A local average in the hard-core lattice gas on the honeycomb lattice

The infinite honeycomb lattice has sites A and B in each cell (x,y). The bonds are A–B, A–B(−1,0), A–B(0,−1) and their translates, where a bare letter means cell 0. Each site holds n = 0 or 1 particles. The Boltzmann weight has a factor (1 − nᵢnⱼ) for each bond. Bound ⟨nᵢ⟩ on site B, averaged over the lattice's symmetries, in any periodic Gibbs state.

Bounds are rounded outwards (lower ones down, upper ones up), and the gaps between them come from the printed numbers.

Averaging over lattice symmetries keeps a state Gibbs. In a Gibbs state any finite set of free sites has Boltzmann probabilities given its boundary (the Dobrushin–Lanford–Ruelle equations), but the boundary's distribution is unknown. So any quantity's average lies between its least and greatest conditional mean, and terms that average to zero by symmetry may be added to it first. The tables give these conditional means, with one boundary state for each distinct row of means, and in each ⟨X⟩ is the wanted average. Boundary states that break an exclusion, or leave the free sites no allowed state, cannot occur and are left out.

Let site 0 = A be free, with the boundary 1 = B, 2 = B(−1,0), 3 = B(0,−1). Take X = n₀ and Y = (n₁ + n₂ + n₃)/3. By symmetry ⟨X⟩ = ⟨Y⟩.
boundary | odds 0:1 | X | Y | X − (3/5)(X − Y) | X − (1/3)(X − Y)
000 | 1:1 | 1/2 | 0 | 1/5 | 1/3
001 | 1:0 | 0 | 1/3 | 1/5 | 0.111
011 | 1:0 | 0 | 2/3 | 0.400 | 0.222
111 | 1:0 | 0 | 1 | 0.600 | 1/3
X − (3/5)(X − Y) is least at 000 and 001, so ⟨X⟩ ≥ 1/5. X − (1/3)(X − Y) is greatest at 000 and 111, so ⟨X⟩ ≤ 1/3.

Let sites 0 = B(−1,0) and 1 = A be free, with the boundary 2 = A(−1,0), 3 = A(−1,1), 4 = B, 5 = B(0,−1). Take X = (n₀ + n₁)/2, Y = (n₂ + n₃ + n₄ + n₅)/4, V = (n₀n₄ + n₀n₅ + n₁n₂ + n₁n₃)/4 and W = (n₂n₃ + n₄n₅)/2. By symmetry ⟨X⟩ = ⟨Y⟩ and ⟨V⟩ = ⟨W⟩.
boundary | odds 00:01:10 | X | Y | V | W | X − (2/5)(X − Y) + (1/5)(V − W) | X − (1/5)(X − Y) + (2/15)(V − W)
0000 | 1:1:1 | 1/3 | 0 | 0 | 0 | 1/5 | 4/15
0001 | 1:0:1 | 1/4 | 1/4 | 1/8 | 0 | 0.275 | 4/15
0011 | 1:0:1 | 1/4 | 1/2 | 1/4 | 1/2 | 0.300 | 4/15
0101 | 1:0:0 | 0 | 1/2 | 0 | 0 | 1/5 | 0.100
0111 | 1:0:0 | 0 | 3/4 | 0 | 1/2 | 1/5 | 0.083
1111 | 1:0:0 | 0 | 1 | 0 | 1 | 1/5 | 0.067
X − (2/5)(X − Y) + (1/5)(V − W) is least at 0000, 0101 and two other rows, so ⟨X⟩ ≥ 1/5. X − (1/5)(X − Y) + (2/15)(V − W) is greatest at 0000, 0001 and 0011, so ⟨X⟩ ≤ 4/15.

Let sites 0 = B(0,−1), 1 = A(1,−1) and 2 = A be free, with the boundary 3 = A(0,−1), 4 = B(1,−1), 5 = B(1,−2), 6 = B, 7 = B(−1,0). Take X = n₀, Y = n₃ and V = (n₁ + n₂)/2. By symmetry ⟨X⟩ = ⟨Y⟩ and ⟨X⟩ = ⟨V⟩.
boundary | odds 000:001:010:011:100 | X | Y | V | X − (3/14)(X − Y) − (2/7)(X − V) | X − (1/15)(X − Y) − (2/5)(X − V)
00000 | 1:1:1:1:1 | 1/5 | 0 | 2/5 | 3/14 | 4/15
00001 | 1:0:1:0:1 | 1/3 | 0 | 1/6 | 3/14 | 0.244
00101 | 1:0:0:0:1 | 1/2 | 0 | 0 | 0.250 | 4/15
10000 | 1:1:1:1:0 | 0 | 1 | 1/2 | 0.357 | 4/15
10001 | 1:0:1:0:0 | 0 | 1 | 1/4 | 0.286 | 0.167
10101 | 1:0:0:0:0 | 0 | 1 | 0 | 3/14 | 0.067
X − (3/14)(X − Y) − (2/7)(X − V) is least at 00000, 00001 and 10101, so ⟨X⟩ ≥ 3/14. X − (1/15)(X − Y) − (2/5)(X − V) is greatest at 00000, 00101 and 10000, so ⟨X⟩ ≤ 4/15.

Using every such identity gives a linear program for the boundary states' probabilities. Each row below adds one set of free sites, which replaces any that it contains. Gaps are relative to |⟨nᵢ⟩|, which is 0.243 at the last row's midpoint.
region added | unknowns | ⟨nᵢ⟩ ≥ | ⟨nᵢ⟩ ≤ | gap | time
each single site | 4 | 0.200 | 0.334 | 55% | <0.01 s
B(−1,0), A | 7 | 0.200 | 0.267 | 28% | <0.01 s
B(0,−1), A(1,−1), A | 20 | 0.230 | 0.267 | 15% | 0.01 s
A, B, A(1,0), A(0,1) | 16 | 0.234 | 0.267 | 14% | 0.01 s
B(0,−1), A(1,−1), A, B, A(1,0) | 56 | 0.236 | 0.258 | 9.1% | 0.05 s
B(0,−1), A(1,−1), B(1,−1), A, B, A(1,0) | 29 | 0.236 | 0.258 | 9.1% | 0.03 s
B(0,−1), A(1,−1), B(1,−1), A, B, A(1,0), A(0,1) | 72 | 0.2390 | 0.2468 | 3.2% | 0.08 s
B(1,−2), B(0,−1), A(1,−1), B(1,−1), A, B, A(1,0), A(0,1) | 76 | 0.2390 | 0.2449 | 2.4% | 0.1 s
B(0,−1), A(1,−1), B(1,−1), A, B, A(1,0), A(0,1), B(0,1), A(1,1) | 332 | 0.2406 | 0.2449 | 1.8% | 2 s
B(0,−1), A(1,−1), B(1,−1), A, B, A(1,0), B(1,0), A(0,1), B(0,1), A(1,1) | 152 | 0.2406 | 0.2449 | 1.8% | 0.3 s

In row 8, the range is [0.1698, 0.5001] from one region and its own symmetries alone, [0.2336, 0.2563] with identities between single sites and [0.2384, 0.2452] with those between pairs. With an added weight w^(nᵢ) for each site, row 8 gives [0.2225, 0.2260] at w = 4/5, [0.2292, 0.2335] at w = 7/8, [0.2485, 0.2563] at w = 8/7 and [0.2547, 0.2641] at w = 5/4.